A four-state model of the dipole moment μ_z of triplet AsCl, bounded by hand

AsCl has a bond of 2.17 Å, with z pointing from As to Cl. Take the Coulomb Hamiltonian Ĥ of 12 electrons (38 more are frozen) in 8 orbitals: 10σ² 11σ² 12σ² 5π⁴ 6π² of Hartree–Fock (ROHF) in cc-pVTZ, and the virtual combination closest to the STO-3G space. A is the dipole moment μ_z, Σqz over all charges q, about the centre of nuclear charge (in D).

Keep only the ROHF determinant Φ and the normalized parts 12σ² → 13σ² of ĤΦ, 12σ → 13σ of AΦ and 12σ 5π → 6π 13σ of ĤΦ. In that order, rounding defines a finite model. With rows separated by semicolons, the energy above Φ's, in 0.01 Eh, is
H = [0, 9, 0, 6; 9, 84, 5, 5; 0, 5, 48, 2; 6, 5, 2, 86],
and A = −1.765 + 0.1B, with
B = [0, 0, 64, 0; 0, 39, 64, 0; 64, 64, 20, 27; 0, 0, 27, 117].
Enclose ⟨B⟩ in the lowest eigenvector ψ of H, whose eigenvalue is E₀. Bounds are rounded outwards.

The bounds on s² and 2sΔ, and the second proof's energy U, are rounded up before they are used. Widths and the percentage come from the printed numbers.

Without its first row and column, H has Gershgorin discs that start at 84 − 5 − 5 = 74, 48 − 5 − 2 = 41 and 86 − 5 − 2 = 79. By interlacing, its second eigenvalue is at least β = 41. The discs of B give −135 ≤ B ≤ 175. A trial vector with mean energy U and variance σ² is within an angle of ψ whose sine s obeys s² ≤ σ²/(σ² + (β − U)²). If B has mean b and variance Δ² in it, splitting ψ along and across it gives b − 2sΔ − s²(b + 135) ≤ ⟨B⟩ ≤ b + 2sΔ + s²(175 − b).

Φ itself has U = b = 0, σ² = 9² + 6² = 117 and Δ² = 64² = 4096. So s² ≤ 117/(117 + 41²) ≈ 0.0651, 2sΔ ≤ 32.7, and ⟨B⟩ lies in [−42, 45].

First-order perturbation theory gives (1, −9/84, 0/48, −6/86), and 20 times that rounds to v = (20, −2, 0, −1). Then v·v = 405, Hv = (−24, 7, −12, 24) and Bv = (0, −78, 1125, −117), so U = −518/405 ≈ −1.27901, σ² = 1345/405 − U² ≈ 1.6851, b = 273/405 ≈ 0.674 and Δ² = 1285398/405 − b² ≈ 3173. So s² ≤ 1.6851/(1.6851 + 42.279²) ≈ 0.000942, 2sΔ ≤ 3.46, and ⟨B⟩ lies in [−3.0, 4.3].

Correcting each entry but the first by its residual over H_ii − U gives (20, −2 − 4.4/85.3, 12/49.3, −1 − 22.7/87.3), and 5 times that rounds to v = (100, −10, 1, −6). Then v·v = 10137, Hv = (−126, 35, −14, 36) and Bv = (64, −326, 5618, −675), so U = −13180/10137 ≈ −1.300187, σ² = 18593/10137 − U² ≈ 0.14368, b = 19328/10137 ≈ 1.907 and Δ² = 32127921/10137 − b² ≈ 3166. So s² ≤ 0.14368/(0.14368 + 42.3²) ≈ 8.03×10⁻⁵, 2sΔ ≤ 1.01, and ⟨B⟩ lies in [0.8, 3.0].

A second proof needs no gap. If H + λB − L is positive, its mean in ψ gives λ⟨B⟩ ≥ L − E₀ ≥ L − U, with U = −1.3001 from the last v. Each L is just under the lowest eigenvalue of H + λB, found numerically, at the best of 12 round λ of each sign. For λ = 0.005 and L = −1.2922 that matrix is [1.2922, 9, 0.32, 6; 9, 85.4872, 5.32, 5; 0.32, 5.32, 49.3922, 2.135; 6, 5, 2.135, 87.8772]. Eliminating from the last row up, exactly but shown rounded, leaves [0.88254, 8.65861, 0.17423; 8.65861, 85.20271, 5.19852; 0.17423, 5.19852, 49.34033], then [0.88192, 8.64026; 8.64026, 84.65499], and finally 0.88192 − 8.64026²/84.65499 ≈ 6×10⁻⁵. All pivots are positive, so ⟨B⟩ ≥ (−1.2922 + 1.3001)/0.005 = 1.58.

For λ = −0.005 and L = −1.3151 that matrix is [1.3151, 9, −0.32, 6; 9, 85.1201, 4.68, 5; −0.32, 4.68, 49.2151, 1.865; 6, 5, 1.865, 86.7301]. Eliminating from the last row up, exactly but shown rounded, leaves [0.90002, 8.6541, −0.44902; 8.6541, 84.83185, 4.57248; −0.44902, 4.57248, 49.175], then [0.89592, 8.69585; 8.69585, 84.40668], and finally 0.89592 − 8.69585²/84.40668 ≈ 4×10⁻⁵. All pivots are positive, so ⟨B⟩ ≤ (−1.3151 + 1.3001)/(−0.005) = 3.

The second proof's interval is 1.5 times narrower than the first proof's best. Together they put ⟨B⟩ in [1.58, 3], and this model's ⟨A⟩ in [−1.607, −1.465] D. Diagonalization (uncertified) gives E₀ = −1.3020, a second eigenvalue of 47.3 against β = 41, and ⟨B⟩ = 2.292, of whose size the width is 62%. With all ³A₂ states of these orbitals, ⟨A⟩ would be −1.33; the bounds cover neither the truncation nor the rounding.